Gap of a frustration-free condensate with 4 modes

N bosons with annihilators a, b, c, d have the Hamiltonian H/N, where H = B₁†B₁ + B₂†B₂ + B₃†B₃ + B₄†B₄ + 2B₅†B₅ + 2B₆†B₆ + B₇†B₇ and
B₁ = ab − ac
B₂ = ad − b²
B₃ = ad − c²
B₄ = b² − bc
B₅ = b² − c²
B₆ = bc − c²
B₇ = bd − cd
Bound the least nonzero level Δ as N → ∞.

All bounds are rounded outwards (lower ones down, upper ones up). The percentage width comes from the printed bounds.

H is a sum of positive terms hᵢⱼ, one for each pair of particles. On monomials in the creation operators it acts by differentiation, and is an integer matrix. It conserves n(b) + n(c) + 2n(d). Two particles: H = [[1,−1], [−1,1]] on ab,ac; H = [[2,−2,0,−2], [−1,8,−1,−4], [0,−2,3,−4], [−1,−4,−2,10]] on ad,b²,bc,c²; H = [[1,−1], [−1,1]] on bd,cd; and H = 0 on any other pair. So a pair term has norm at most 13.332.

Upper bounds. A condensate φ on which every B vanishes has zero energy. Move one boson to an eigenvector of the weighted sum of ∇B∇Bᵀ/|φ|². That state is an eigenstate of H/N up to an error of order 1/√N, so each nonzero eigenvalue x is at least Δ. For example, by amplitudes a:b:c:d,
1:0:0:0 has [[0,0,0,0], [0,1,−1,0], [0,−1,1,0], [0,0,0,2]], x²(x − 2)² = 0, so Δ ≤ 2.
0:0:0:1 has [[2,0,0,0], [0,1,−1,0], [0,−1,1,0], [0,0,0,0]], x²(x − 2)² = 0, so Δ ≤ 2.
1:1:1:1 has [[2,−2,−2,2], [−2,17,−13,−2], [−2,−13,17,−2], [2,−2,−2,2]]/4, x²(x − 2)(2x − 15) = 0, so Δ ≤ 2.
1:2:2:4 has [[32,−16,−16,8], [−16,77,−61,−4], [−16,−61,77,−4], [8,−4,−4,2]]/25, x²(x − 2)(25x − 138) = 0, so Δ ≤ 2.

Lower bounds. H² sums products of pair terms that coincide (≥ 0), share one particle (T) or are disjoint (R ≥ 0). If T + tR ≥ κH for n particles and some fixed t, averaging over the n-subsets of N particles gives T + tR(n − 3)/(N − 3) ≥ κH(N − 2)/(n − 2). For large N the left side is at most H², so Δ ≥ κ/(n − 2). For n = 3, κ is the least generalized eigenvalue away from the zero mode. On the classes of connected states on which H acts, leaving out repeated spectra:
a²b,a²c: H = [[2,−2], [−2,2]], T = [[4,−4], [−4,4]], κ = 2
a²d,ab²,abc,ac²: H = [[4,−2,0,−2], [−2,10,−2,−4], [0,−4,5,−6], [−2,−4,−3,12]], T = [[8,−8,4,−8], [−8,40,−13,−6], [8,−26,28,−38], [−8,−6,−19,52]], (κ − 6)(37κ² − 186κ + 202) = 0, κ = (93 − 5√47)/37
abd,acd,b³,b²c,bc²,c³: H = [[4,−2,−6,0,−2,0], [−2,4,0,−2,0,−6], [−1,0,24,−2,−4,0], [0,−1,−6,14,−6,−12], [−1,0,−12,−6,16,−12], [0,−1,0,−4,−4,30]], T = [[16,−12,−108,16,0,36], [−12,16,24,0,28,−132], [−18,4,390,−46,−80,72], [8,0,−138,172,−58,−252], [0,14,−240,−58,226,−348], [6,−22,72,−84,−116,624]], 520κ⁵ − 27953κ⁴ + 519664κ³ − 3886214κ² + 9824568κ − 6029536 = 0, κ = 0.8937
So Δ ≥ 0.893.
For n = 4, t = 1, κ is the least generalized eigenvalue away from the zero mode. On the classes of connected states on which H acts, leaving out repeated spectra:
a³b,a³c: H = [[3,−3], [−3,3]], T + R = [[12,−12], [−12,12]], κ = 4
a³d,a²b²,a²bc,a²c²: H = [[6,−2,0,−2], [−3,12,−3,−4], [0,−6,7,−8], [−3,−4,−4,14]], T + R = [[24,−16,8,−16], [−24,92,−34,−8], [24,−68,72,−92], [−24,−8,−46,116]], 59κ³ − 1228κ² + 7656κ − 14048 = 0, κ = 3.324
a²bd,a²cd,ab³,ab²c,abc²,ac³: H = [[7,−3,−6,0,−2,0], [−3,7,0,−2,0,−6], [−2,0,27,−3,−4,0], [0,−2,−9,17,−8,−12], [−2,0,−12,−8,19,−15], [0,−2,0,−4,−5,33]], T + R = [[52,−36,−144,28,−12,48], [−36,52,36,−12,40,−168], [−48,12,558,−92,−90,96], [28,−12,−276,304,−138,−270], [−12,40,−270,−138,382,−546], [16,−56,96,−90,−182,840]], κ = 2.871
the 9 states connected to a²d²: κ = 3.016
So Δ ≥ 1.43.

Lower bounds on Δ as n grows. Knabe's version uses only the n-particle gap ε and the pair term's norm, and the other columns are κ/(n − 2):
n | largest matrix | gap ε of H ≥ | Knabe (ε − 13.332)/(n − 2) | t = 0 | t = 1 | t = 100 | seconds
3 | 6 | 4 | none | 0.893 | 0.893 | 0.893 | 0.05
4 | 9 | 6 | none | 1.25 | 1.43 | 1.959 | 0.06
5 | 12 | 8 | none | 1.45 | 1.61 | 1.983 | 0.09
7 | 20 | 12 | none | 1.60 | 1.75 | 1.9932 | 0.1
10 | 36 | 18 | 0.5835 | 1.66 | 1.83 | 1.9966 | 0.2
15 | 72 | 28 | 1.12 | 1.69 | 1.88 | 1.9981 | 0.6
25 | 182 | 47.99 | 1.50 | 1.73 | 1.926 | 1.99904 | 2

So 1.99904 ≤ Δ ≤ 2, a width of 0.048% of the upper bound. A worst state (uncertified) at n = 25, t = 100 has mean composition 84:6:6:4%, against 100:0:0:0% for the nearest tied best condensate above.